Spin conditions in density-matrix bounds: fluorine azide (FNNN) with N1–F at 1.6 Å, (6e, 6o)

The model geometry is planar Cs, with these bond lengths in Å: N1–F 1.35; N1–N2 1.24; N2–N3 1.13. Angles: N1–N2–N3 180°, F–N1–N2 113°. From there N1–F is set to 1.6 Å, the pieces moving rigidly. H is the Coulomb Hamiltonian of 6 electrons in the 6 natural orbitals of a CASSCF/cc-pVDZ solution, averaged equally over ³A″ and ¹A′, with 12 inner orbitals (10 a′, 2 a″) kept full. This finite model is defined by its integrals in double precision, and its lower bounds say nothing about the continuum.

Orbitals (Cs labels; main atomic weights):
1 (a′): in-plane π(N–N); N2 2p 54%, N3 2p 29%
2 (a′): σ(N1–F); F 2p 47%, N1 2p 35%
3 (a″): nonbonding π; N1 2p 61%, N3 2p 36%
4 (a′): σ*(N1–F); F 2p 34%, N3 2p 32%, N1 2p 16%
5 (a′): in-plane π*(N–N); N1 2p 35%, N2 2p 29%, N3 2p 22%
6 (a″): π*(N–N); N2 2p 37%, N3 2p 34%

The determinant Φ with occupations |221100⟩ and unpaired spins up lies at −262.5176 hartree. E is H's lowest triplet eigenvalue, in millihartree (mEh) from there, and −E will be called the correlation energy. How much does each way of imposing the spin tighten the lower bound, and can the bounds order the triplet and the singlet of this H?

Energy bounds are rounded outwards (lower ones down, upper ones up). The gaps and percentages that follow come from the printed numbers.

⟨H⟩ is linear in the one- and two-electron density matrices (the moments), so its minimum under conditions that every state obeys is a lower bound, here certified in interval arithmetic. The minimizing moments are called the optimum. With annihilators a, occupations n = a†a and their total N, ⟨B†B⟩ ≥ 0 for any linear combination B of monomials aa (D), a†a† (Q) or a†a (G). For aaa (T1) or a†aa (T2), the three-electron terms cancel in ⟨B†B + BB†⟩ ≥ 0. T2′ is ⟨B†B + CC†⟩ ≥ 0, where C is of type a†aa and B adds single annihilators to it.

Full CI (96 ³A″ functions) gives a state Ψ with the leading weights |221100⟩ 0.884, |211110⟩ 0.029, |211200⟩ 0.020, |220011⟩ 0.015, |201120⟩ 0.011, |210111⟩ 0.0082 and occupations 1.978, 1.898, 0.967, 1.018, 0.103, 0.036. Ψ proves E ≤ −93.353 and is numerically exact, so a lower bound's gap to that is its own slack. The lowest singlet (¹A′, led by |222000⟩ 0.843, |202200⟩ 0.041) is at most −204.410, the lowest quintet (⁵A′, led by |211101⟩ 0.782, |121101⟩ 0.092) is at most 165.9 and the lowest septet (⁷A′, led by |111111⟩ 1.00) is at most 539.5.

With only ⟨X(N − 6)⟩ = 0, for X = 1 or a†a, every spin is admitted, so the singlet caps the bound at −204.410. ⟨X(S_z − 1)⟩ = 0 admits every S ≥ 1. ⟨S²⟩ = 2 on spin-averaged moments admits mixtures, such as 2/3 singlet and 1/3 quintet (2/3×0 + 1/3×6 = 2). Those trial states give 2/3×(−204.410) + 1/3×165.9 ≈ −81.0, which is above E, so this mixture does no harm. One can also fix ⟨S²⟩ together with any S_z of the triplet. In the top component, S_z = 1, which is Ψ's and has 4 ↑ and 2 ↓ electrons, ⟨S₋S₊⟩ = 2 − 1×2 = 0, so ⟨XS₊⟩ = 0 as well.

Lower bounds on E, with gaps over the correlation energy:
imposed | moments | DQG | DQG+T1 | DQG+T1+T2′ | seconds | ⟨S²⟩ at DQG
no spin | 204 | −219.6 (135%) | −209.4 (124%) | −205.5 (120%) | 0.04/0.1/0.5 | 0.03
S², averaged | 204 | −140.6 (51%) | −113.24 (21%) | −106.83 (14%) | 0.05/0.1/0.4 | 2.00
S_z = 1 alone | 500 | −101.74 (9.0%) | −95.230 (2.0%) | −93.403 (0.054%) | 0.2/0.4/2.5 | 2.03
S², S_z = 0 | 500 | −140.0 (50%) | −111.83 (20%) | −105.72 (13%) | 0.2/0.4/1.8 | 2.00
S², S_z = 1, S₊ | 500 | −101.02 (8.2%) | −95.138 (1.9%) | −93.397 (0.047%) | 0.2/0.5/2.4 | 2.00

The top component closes 84% of the averaged DQG gap. In a true triplet, the projection theorem gives that component's n↑, n↓ = n/2 ± 1/2 ⟨s·S⟩ for an orbital with occupation n and spin s. At the DQG optima (uncertified):
orbital | n↑, n↓ in Ψ | top component | averaged n | averaged ⟨s·S⟩ | implied n↑, n↓
1 | 0.992, 0.986 | 0.986, 0.972 | 1.902 | 0.059 | 0.981, 0.922
2 | 0.973, 0.925 | 0.972, 0.893 | 1.763 | 0.203 | 0.983, 0.780
3 | 0.965, 0.002 | 0.960, 0.039 | 1.260 | 0.794 | 1.027, 0.233
4 | 0.959, 0.059 | 0.947, 0.063 | 0.815 | 0.770 | 0.793, 0.023
5 | 0.075, 0.028 | 0.081, 0.029 | 0.117 | 0.020 | 0.069, 0.049
6 | 0.035, 0.001 | 0.054, 0.003 | 0.142 | 0.154 | 0.148, −0.006
No triplet has n₃↑ = 1.027 or n₆↓ = −0.006.

With S_z = 1 alone, the DQG optimum breaks ⟨XS₊⟩ = 0 for X = a†₃↓a₃↑.
term of XS₊ | Ψ | that optimum
a†₁↑a†₃↓a₃↑a₁↓ | 0.000 | −0.003
a†₂↑a†₃↓a₃↑a₂↓ | 0.001 | 0.004
n₃↓ − n₃↑n₃↓ | 0.001 | 0.018
a†₃↓a†₄↑a₄↓a₃↑ | −0.003 | 0.001
a†₃↓a†₅↑a₅↓a₃↑ | 0.002 | 0.003
a†₃↓a†₆↑a₆↓a₃↑ | 0.000 | −0.001
sum | 0.001 (0 before rounding) | 0.022

Even in the top component, the DQG optimum violates T1, for example on orbitals 3 [nonbonding π] and 6 [π*(N–N)]. For B = a₆↑a₃↓a₃↑ (braces are anticommutators), {B†, B} = n₃↑n₃↓n₆↑ + (1−n₃↑)(1−n₃↓)(1−n₆↑) = 1 − n₃↑ − n₃↓ − n₆↑ + n₃↑n₃↓ + n₃↑n₆↑ + n₃↓n₆↑ has the mean 0.001 in Ψ, but −0.003 in that optimum. Alone, this inequality gives E ≥ −100.98, closing 0.5% of the gap.

There too, the DQG optimum violates T2, for example on orbitals 2 [σ(N1–F)], 3 [nonbonding π] and 6 [π*(N–N)]. For B = a†₂↓a₆↑a₃↑, {B†, B} = (1−n₂↓)n₃↑n₆↑ + n₂↓(1−n₃↑)(1−n₆↑) = n₂↓ − n₂↓n₃↑ − n₂↓n₆↑ + n₃↑n₆↑ has the mean 0.001 in Ψ, but −0.003 in that optimum. Alone, this inequality gives E ≥ −100.99, closing 0.4% of the gap.

With averaged moments, the DQG optimum violates T1, for example on orbitals 3 [nonbonding π] and 6 [π*(N–N)]. For B = a₆↑a₃↓a₃↑, {B†, B} = n₃↑n₃↓n₆↑ + (1−n₃↑)(1−n₃↓)(1−n₆↑) = 1 − n₃↑ − n₃↓ − n₆↑ + n₃↑n₃↓ + n₃↑n₆↑ + n₃↓n₆↑ has the mean 0.017 in the averaged Ψ, but −0.035 in that optimum.

The singlet is bounded with averaged moments and ⟨S²⟩ = 0. With the top component's bounds and the two trial energies, that encloses its height above the triplet.
conditions | singlet ≥ | at least | at most
DQG | −218.81 | −218.81 − (−93.353) = −125.457 | −204.410 − (−101.02) = −103.390
DQG+T1 | −209.13 | −209.13 − (−93.353) = −115.777 | −204.410 − (−95.138) = −109.272
DQG+T1+T2′ | −205.430 | −205.430 − (−93.353) = −112.077 | −204.410 − (−93.397) = −111.013
DQG proves that the singlet is the lower of the two in these orbitals, and the last rung pins the splitting to a width of 1.064, or 0.96% of the trial energies' difference.